Choosing moments to bound the energy of an eight-site piece of the square lattice in the Hubbard model

The sites, with one orbital each, lie on a square grid:

 1   2   3   4
 5       6   7   8

The eight nearest-neighbour bonds are 1–2–3–4, 6–7–8, 1–5, 3–6 and 4–7. The Hamiltonian is H = −Σ tᵢⱼhᵢⱼ + U Σ nᵢ↑nᵢ↓, where hᵢⱼ = Σσ (c†ᵢσ cⱼσ + h.c.) hops along a bond. The hopping tᵢⱼ is −0.3 on the diagonals 2–5, 2–6, 3–7, 4–6 and 4–8, and 1 on the other bonds, with U = 4.

E₀ is the lowest energy of this finite lattice model with four electrons. Which of eight families of constraints raise a lower bound on it most?

Bounds are rounded outwards (lower ones down, upper ones up). Unless stated otherwise, gaps and percentages come from the printed numbers.

The one-electron levels are −1.887, −1.468, −0.953, −0.300 (twice), 0.635, 1.602 and 2.670, so four free electrons close a shell below a gap of 0.515, at a total of −6.71. With the interaction, the best determinant found, with Sᶻ = 1, gives E₀ ≤ −4.8953, and a Lanczos vector of spin 0 over 784 determinants gives E₀ ≤ −5.4327. Their difference, 0.5374, serves as the correlation energy.

A ground state makes the matrix ⟨A†B⟩ positive semidefinite for A, B in any list of operators, and has ⟨A†(Σnᵢ − 4)⟩ = 0, so the least ⟨H⟩ under these conditions is a lower bound. The first list has 1, cᵢσ, nᵢ, nᵢ↑nᵢ↓, cᵢ↑cᵢ↓, the spins Sᵢ and their adjoints. Averaging over spin rotations leaves 212 unknown moments, and the bound is −6.7086, which up to rounding is no better than dropping the interaction. No state has the optimal moments found. They make site 7 empty, single and double with probabilities p₀ = 0.163, p₁ = 0.837 and p₂ = 0.000, for which Cauchy–Schwarz limits √(⟨h₄₇⟩² + ⟨h₆₇⟩² + ⟨h₇₈⟩²) to √(8p₁)(√p₀ + √p₂) = 1.04, yet they have √(0.863² + 1.204² + 0.880²) = 1.72.

At site 2 the equations of motion are
  [c₂↑, H] = −c₁↑ − c₃↑ + 0.3c₅↑ + 0.3c₆↑ + 4n₂↓c₂↑,
  [n₂↓c₂↑, H] = 4n₂↓c₂↑ − (n₂↓c₁↑ − S⁻₂c₁↓ + c†₁↓c₂↑c₂↓) − (n₂↓c₃↑ − S⁻₂c₃↓ + c†₃↓c₂↑c₂↓) + 0.3(n₂↓c₅↑ − S⁻₂c₅↓ + c†₅↓c₂↑c₂↓) + 0.3(n₂↓c₆↑ − S⁻₂c₆↓ + c†₆↓c₂↑c₂↓).
They suggest some of these eight candidates, each taken together with adjoints, spin-rotated images and i ↔ j:
- Hubbard operators: nᵢ↓cᵢ↑ on the 8 sites
- bond hops: c†ᵢσ cⱼσ′ on the 8 nearest-neighbour bonds
- spin-dressed electrons: Sᶻᵢcⱼ↑ + S⁻ᵢcⱼ↓ on the 8 nearest-neighbour bonds
- pair-dressed holes: c†ⱼ↓cᵢ↑cᵢ↓ on the 8 nearest-neighbour bonds
- electron triples: cᵢ↑cᵢ↓cⱼ↑ on the 8 nearest-neighbour bonds
- assisted hops: Σσ (nᵢ,−σ − ½)c†ᵢσ cⱼσ on the 8 nearest-neighbour bonds
- distant spin dressings: Sᶻᵢcₖ↑ + S⁻ᵢcₖ↓ on the 8 pairs i, k two bonds apart
- three-site density matrices: ρ ⪰ 0 on the 10 connected triples

Each round tries every candidate left. The table gives the share of the remaining gap that it closes, and the best is kept. A row ends when its family is kept. We stop after six rounds. Figures for sets whose bounds aren't printed use unrounded values.

candidate | round 1 | round 2 | round 3 | round 4 | round 5 | round 6
Hubbard operators | 51% | 39% | 22% | 26%
bond hops | 56% | 49%
spin-dressed electrons | 0% | 32% | 18% | 25% | 25%
pair-dressed holes | 43% | 35% | 11% | 15% | 11% | 11%
electron triples | 0% | <0.1% | 1% | 0.3% | 0.2% | 0.2%
assisted hops | 25% | 46% | 32%
distant spin dressings | 0% | 9% | 4% | 4% | 14% | 27%
three-site density matrices | 70%

round | added | moments | largest block | seconds for the kept set | E₀ ≥ | gap/correlation energy
1 | three-site density matrices | 940 | 16 | 0.9 | −5.8096 | 70%
2 | bond hops | 1094 | 32 | 1.7 | −5.6243 | 36%
3 | assisted hops | 1494 | 64 | 2.5 | −5.5639 | 24%
4 | Hubbard operators | 1530 | 64 | 2.5 | −5.5300 | 18%
5 | spin-dressed electrons | 1714 | 64 | 2.8 | −5.5057 | 14%
6 | distant spin dressings | 2107 | 64 | 4.7 | −5.4860 | 9.9%

The spin-dressed electrons work together with the three-site density matrices: they raise the bound by under 0.001 in round 1, but by 0.122 in round 2. Once the three-site density matrices are in, the gain from Hubbard operators falls from 0.652 to 0.148. Leaving one family out of the final set multiplies its gap by 1.64 (three-site density matrices), 1.17 (bond hops), 1.24 (assisted hops), 1.52 (Hubbard operators), 1.57 (spin-dressed electrons) and 1.37 (distant spin dressings).

Here are some uncertified moments of the optima found, beside the trial state's.

moment | round 1 | round 2 | round 6 | trial state
⟨n₁⟩ | 0.559 | 0.576 | 0.587 | 0.599
⟨n₂⟩ | 0.503 | 0.536 | 0.544 | 0.550
⟨n₃⟩ | 0.650 | 0.628 | 0.607 | 0.600
⟨n₄⟩ | 0.537 | 0.500 | 0.454 | 0.444
⟨n₅⟩ | 0.271 | 0.298 | 0.336 | 0.341
⟨n₆⟩ | 0.527 | 0.507 | 0.486 | 0.488
⟨n₇⟩ | 0.637 | 0.637 | 0.634 | 0.639
⟨n₁↑n₁↓⟩ | 0.014 | 0.020 | 0.022 | 0.025
⟨n₂↑n₂↓⟩ | 0.010 | 0.015 | 0.017 | 0.020
⟨n₃↑n₃↓⟩ | 0.028 | 0.033 | 0.033 | 0.035
⟨n₄↑n₄↓⟩ | 0.008 | 0.010 | 0.010 | 0.011
⟨n₅↑n₅↓⟩ | 0.0003 | 0.0003 | 0.001 | 0.001
⟨n₆↑n₆↓⟩ | 0.008 | 0.011 | 0.012 | 0.013
⟨n₇↑n₇↓⟩ | 0.025 | 0.034 | 0.039 | 0.042
⟨h₁₂⟩ | 0.884 | 0.918 | 0.894 | 0.912
⟨h₁₅⟩ | 0.738 | 0.785 | 0.831 | 0.856
⟨h₂₃⟩ | 0.916 | 0.881 | 0.849 | 0.847
⟨h₃₄⟩ | 0.940 | 0.921 | 0.889 | 0.872
⟨h₃₆⟩ | 0.836 | 0.734 | 0.673 | 0.669
⟨h₄₇⟩ | 0.861 | 0.770 | 0.727 | 0.746
⟨h₆₇⟩ | 0.933 | 0.940 | 0.946 | 0.957
⟨S₁·S₂⟩ | −0.097 | −0.133 | −0.141 | −0.162
⟨S₁·S₅⟩ | −0.019 | −0.027 | −0.033 | −0.039
⟨S₂·S₃⟩ | −0.062 | −0.097 | −0.082 | −0.082
⟨S₃·S₄⟩ | −0.140 | −0.130 | −0.111 | −0.108
⟨S₃·S₆⟩ | −0.053 | −0.054 | −0.042 | −0.040
⟨S₄·S₇⟩ | −0.064 | −0.074 | −0.060 | −0.060

With the multipliers checked in interval arithmetic, the families kept give −5.4860 ≤ E₀ ≤ −5.4327. For other values of U, here is the bracket with the first list and Hubbard operators, and the share of it that one more family closes.

U | −8 | −2 | 1 | 2 | 8 | 16
E₀ ≤ | −17.836 | −8.411 | −6.203 | −5.853 | −5.065 | −4.888
E₀ ≥ | −18.291 | −8.680 | −6.312 | −6.160 | −5.993 | −5.957
bond hops | 2% | 17% | 27% | 32% | 27% | 24%
spin-dressed electrons | 33% | 48% | 71% | 71% | 68% | 69%
pair-dressed holes | 23% | 16% | 26% | 21% | 5% | 2%
electron triples | 0% | 0% | 0% | 0% | 0% | 0%
assisted hops | 9% | 3% | 12% | 27% | 47% | 52%
distant spin dressings | 7% | 12% | 24% | 18% | 9% | 8%
three-site density matrices | 46% | 40% | 53% | 60% | 62% | 58%